Proving the ground-state spin of the dication of bicyclo[3.1.0]hexatriene as the repulsion varies

The neutral parent is C₆H₄, with the SMILES C1=CC2=CC2=C1. Its six carbons, numbered in that order, have one π orbital each, and the seven bonds are 1–2–3–4–5–6, 1–6 and 3–5. The Hamiltonian is H = −t Σ hᵢⱼ + U Σ nᵢ↑nᵢ↓ + V Σ (nᵢ − 1)(nⱼ − 1), where hᵢⱼ = Σσ (c†ᵢσ cⱼσ + h.c.) hops along a bond. Here t = 1 and V = 1 on the bonds, so energies are in units of t.

E(S) is the finite model's lowest energy with four electrons and total spin S. Which spin is lowest at each point of 4 ≤ U ≤ 16?

Lower bounds are rounded down, intervals where the spin is proved are rounded inwards, and those that contain a crossing outwards. Percentages come from the printed intervals.

The Hückel levels are −2.438, −1.139, −0.618, 0.820, 1.618 and 1.757, so four free electrons close a shell below a gap of 0.521. Values on a grid prove nothing in between, but each E is a minimum of functions linear in U, and so is concave. It therefore lies above the chord through any two lower bounds, between their points, and below the straight line ⟨H(U)⟩ of any one trial state, whose slope is that state's number of doubly occupied sites. The lower bounds below come from verified Cholesky factorizations (the numbers of multiplets are 105 for S = 0 and 105 for S = 1; 0.2 s in all), and the lines from the lowest state at each point, rounded upwards.

U | E(0) ≥ | line above E(0) | E(1) ≥ | line above E(1) | other spins ≥
4 | −5.5196 | −6.7649 + 0.3114U | −5.3964 | −6.3951 + 0.2497U | −3.1028
6 | −5.0337 | −6.1655 + 0.1887U | −4.9947 | −5.9532 + 0.1598U | −3.1028
7 | −4.8644 | −5.9261 + 0.1517U | −4.8506 | −5.7592 + 0.1299U | −3.1028
7.6 | −4.7788 | −5.7987 + 0.1343U | −4.7772 | −5.6533 + 0.1153U | −3.1028
8 | −4.7272 | −5.7199 + 0.1242U | −4.7328 | −5.5871 + 0.1068U | −3.1028
9 | −4.6141 | −5.5418 + 0.1031U | −4.6353 | −5.4358 + 0.089U | −3.1028
12 | −4.3708 | −5.134 + 0.0637U | −4.4251 | −5.0847 + 0.055U | −3.1028
16 | −4.1741 | −4.7807 + 0.038U | −4.2552 | −4.7789 + 0.0328U | −3.1028

The lines above E(1) from U = 12 and 16 meet at U ≈ 13.775, at a height of −4.3271. The nearest rival chord, under E(0), is at −4.2835 there and clears both ends too, so S = 1 on that whole interval. Between U = 7 and 7.6, the chord under E(1) minus the line −5.9261 + 0.1517U above E(0) goes from 0.0136 to −0.00402, which gives S = 0 from 7 up to 7.463. Between U = 9 and 8, the chord under E(0) minus the line −5.4358 + 0.089U above E(1) goes from 0.0207 to −0.0034, which gives S = 1 from 9 down to 8.142. The points were chosen one at a time, each near the middle of a long stretch that was still open. Using every interval's chords and the lines from its two ends, they decide this much:

point added | proved | share of the range left open
4 and 16 | S = 0 on (4, 4.56); S = 1 on (15, 16) | 87%
8 | S = 0 on (4, 4.84); S = 1 on (7.94, 8.14) and (13.8, 16) | 73%
12 | S = 0 on (4, 4.84); S = 1 on (7.94, 8.31) and (10.42, 16) | 43%
6 | S = 0 on (4, 6.66); S = 1 on (7.89, 8.31) and (10.42, 16) | 28%
9 | S = 0 on (4, 6.66); S = 1 on (7.89, 16) | 10%
7 | S = 0 on (4, 7.4); S = 1 on (7.82, 16) | 3.5%
7.6 | S = 0 on (4, 7.63); S = 1 on (7.73, 16) | 0.83%

The singlet and the triplet cross somewhere in 7.63 ≤ U ≤ 7.73. At U = 7.6 their lines' slopes are 0.1343 and 0.1153, so raising U favours the triplet.